Bosons with frustrated hopping on the cross-linked ladder at fixed chemical potential: moment bootstrap

Each site of the infinite cross-linked ladder (two legs, with both diagonals in every square) holds any number of bosons, n = b†b. A site has 2 leg bonds, 1 rung bond and 2 diagonal bonds.
H = Σ_leg (b_i†b_j + h.c.) + ¼ Σ_rung (b_i†b_j + h.c.) + 2 Σ_diagonal (b_i†b_j + h.c.) + 20 Σ n_i(n_i − 1) − 28 Σ n_i.
Bound e, the lowest energy per site over all particle numbers.

Bounds and proved ranges are rounded outwards (lower ends down, upper ends up). Gaps come from the rounded bounds.

For a first lower bound, dropping (b_i + b_j)†(b_i + b_j) ≥ 0 from every bond leaves 20n(n − 1) − (137/4)n on each site. For n = 0, 1, 2, … this convex function starts 0, −137/4, −57/2, 69/4, so e ≥ −137/4.

Trial states give the upper bounds −28.099 from a mean-field product with ⟨n⟩ = 1.07 and |⟨b⟩| = 0.48; −28.328 from a product of clusters of 4 sites; −28.274, −28.444, −28.507 and −28.511 from matrix-product states of bond dimension 2, 4, 8 and 12.

The bootstrap works with the moments of a large periodic lattice's ground state, which stays a ground state when averaged over the space group, complex conjugation and the global phase. Let 1 be a neighbour of site 0 across a leg bond, 2 be a neighbour across a rung bond and 3 be a neighbour across a diagonal bond, and average over the choices. Then
e = −28⟨n⟩ + 20⟨b†²b²⟩ + 2⟨b₀†b₁⟩ + ¼⟨b₀†b₂⟩ + 4⟨b₀†b₃⟩.
Minimizing this under constraints that the ground state obeys gives a lower bound. For any operators O, the matrix ⟨O†O′⟩ is positive (positivity), and ⟨[H, O]⟩ = 0 (stationarity). As no O can lower the energy, the matrix G(O, O′) = ½⟨O†[H, O′] + O′†[H, O]⟩ is positive too (stability). For example,
G(b, b) = 28⟨n⟩ − 40⟨b†²b²⟩ − 2⟨b₀†b₁⟩ − ¼⟨b₀†b₂⟩ − 4⟨b₀†b₃⟩
G(b†, b†) = −28 + 52⟨n⟩ + 40⟨b†²b²⟩ + 2⟨b₀†b₁⟩ + ¼⟨b₀†b₂⟩ + 4⟨b₀†b₃⟩
G(n, n) = −2⟨b₀†b₁⟩ − ¼⟨b₀†b₂⟩ − 4⟨b₀†b₃⟩
G(b², b²) = 16⟨b†²b²⟩ − 80⟨b†³b³⟩ − 4⟨b₀†²b₀b₁⟩ − ½⟨b₀†²b₀b₂⟩ − 8⟨b₀†²b₀b₃⟩
G(b†b², b†b²) = −12⟨b†²b²⟩ − 92⟨b†³b³⟩ − 40⟨b†⁴b⁴⟩ − 4⟨b₀†²b₀b₁⟩ − ½⟨b₀†²b₀b₂⟩ − 8⟨b₀†²b₀b₃⟩ − 2⟨b₀†³b₀²b₁⟩ − ¼⟨b₀†³b₀²b₂⟩ − 4⟨b₀†³b₀²b₃⟩
G(b†², b†²) = −32 + 416⟨n⟩ + 464⟨b†²b²⟩ + 80⟨b†³b³⟩ + 8⟨b₀†b₁⟩ + ⟨b₀†b₂⟩ + 16⟨b₀†b₃⟩ + 4⟨b₀†²b₀b₁⟩ + ½⟨b₀†²b₀b₂⟩ + 8⟨b₀†²b₀b₃⟩
G(b, b†b²) = −12⟨b†²b²⟩ − 40⟨b†³b³⟩ − 2⟨b₀†²b₀b₁⟩ − ¼⟨b₀†²b₀b₂⟩ − 4⟨b₀†²b₀b₃⟩

The first rung is positivity for the operators 1, b₀², b₀³, and b, b† and n on site 0 and its 5 neighbours. Later rungs add stationarity and stability, which grow with the moments in use, and these groups of operators with their adjoints (not counting any that the first rung has):
hops (10 operators): b_i†b_j, n_j on bonds at site 0
far (48 operators): b within seven steps
cubics (52 operators): b_i, n_i b_i, n_i b_j, b_i†b_j² on the hops' bonds
pairs (21 operators): b_i², b_i b_j there
quartics (31 operators): b_i†²b_i², b_i†²b_i b_j, n_i n_j there
integers: ⟨O†(n₀ − m)(n₀ − m − 1)O′⟩ is positive, for m = 0…3 and O of degree 2 or less
Each dual certificate is checked in interval arithmetic. Its residual is controlled by a priori bounds ⟨b†ᵏbᵏ⟩ ≤ 1.9, 1.6, 0.69, 0.26, … for k = 1, 2, …, which follow from G(bᵏ, bᵏ) ≥ 0.

Each row keeps the earlier constraints. Where there was a choice, the first column shows the gap that each candidate would leave, and the best was taken. Gaps to −28.511 are relative to the size of the best trial state's hopping energy, which is 1.31.
gap if added | added | moments | largest matrix | e ≥ | gap | seconds (other candidates excluded)
– | first rung | 13 | 7 | −36.114 | 580% | 0.02
– | stationarity and stability | 20 | 7 | −36.114 | 580% | 0.03
hops 122%, far 580%, cubics 178%, pairs 580%, quartics 218%, integers 400% | hops | 124 | 17 | −30.108 | 122% | 0.08
far 122%, cubics 113%, pairs 118%, quartics 21%, integers 122%* | quartics | 344 | 48 | −28.791 | 21% | 0.3
far 21%, cubics 17%, pairs 21%, integers 20% | cubics | 764 | 48 | −28.735 | 17% | 2
far 15%, pairs 17%, integers 15% | far | 1522 | 56 | −28.707 | 15% | 9
pairs 15%, integers 13% | integers | 1522 | 56 | −28.679 | 13% | 10
– | pairs | 1522 | 56 | −28.675 | 13% | 10
The last rung has 225 stationarity equations. Its gap is 93% without stability, 28%* without quartics, 20% without cubics, 18% without hops, 15% without far, 15% without integers, 14% without stationarity and still 13% without pairs. An asterisk means that the solver stalled short of the optimum, and the entry is the best that was certified with those constraints or some of them.

Some optimal moments of the first and last rungs follow. They are uncertified, and quantities at an optimum use their unrounded values. Extremizing a moment on the last rung, with the energy held below the best trial state's, proves a range for it. A dash marks a first-rung moment that isn't in e, or a range that wasn't calculated.
moment | first rung | last rung | proved range
⟨n⟩ | 1.34 | 1.10 | 0.99 to 1.19
⟨b†²b²⟩ | 0.46 | 0.22 | 0.02 to 0.40
⟨b₀†b₁⟩ | −1.34 | −0.38 | −0.56 to −0.09
⟨b₀†b₂⟩ | 1.344 | 0.325 | –
⟨b₀†b₃⟩ | −1.344 | −0.444 | –
⟨n₀n₁⟩ | – | 1.185 | –
⟨b†³b³⟩ | – | 0.002 | –
At the last optimum, G(b, b†b²)² ≤ G(b, b) G(b†b², b†b²) reads 0.901² ≤ 24.2 × 0.879. The bounds leave open whether the density is exactly 1. In all, −28.675 ≤ e ≤ −28.511. Fitted to the last rung's moments, the operator A ≈ b₀ + 7.72n₀b₀ + 0.034 Σ_leg b_j − 0.34 Σ_rung b_j + 0.67 Σ_diagonal b_j − 0.18n₀ Σ_leg b_j + 0.051n₀ Σ_rung b_j − 0.045n₀ Σ_diagonal b_j − 0.95 Σ_leg n_j b_j − 4.89 Σ_rung n_j b_j + 2.2 Σ_diagonal n_j b_j has ⟨A†A⟩ = 0.031 before rounding, against 1.1 for its first term alone, so its square is a nearly tight constraint.

With stationarity, stability, hops, quartics and cubics added, at other chemical potentials:
coefficient of Σ n | e ≥ | trial state's e | ⟨n⟩
−8 | −8.76 | −8.50 | 0.87 to 1.01
−18 | −18.64 | −18.50 | 0.972 to 1.015
−38 | −41.95 | −41.19 | 1.29 to 1.74
−48 | −59.28 | −58.04 | 1.61 to 2.02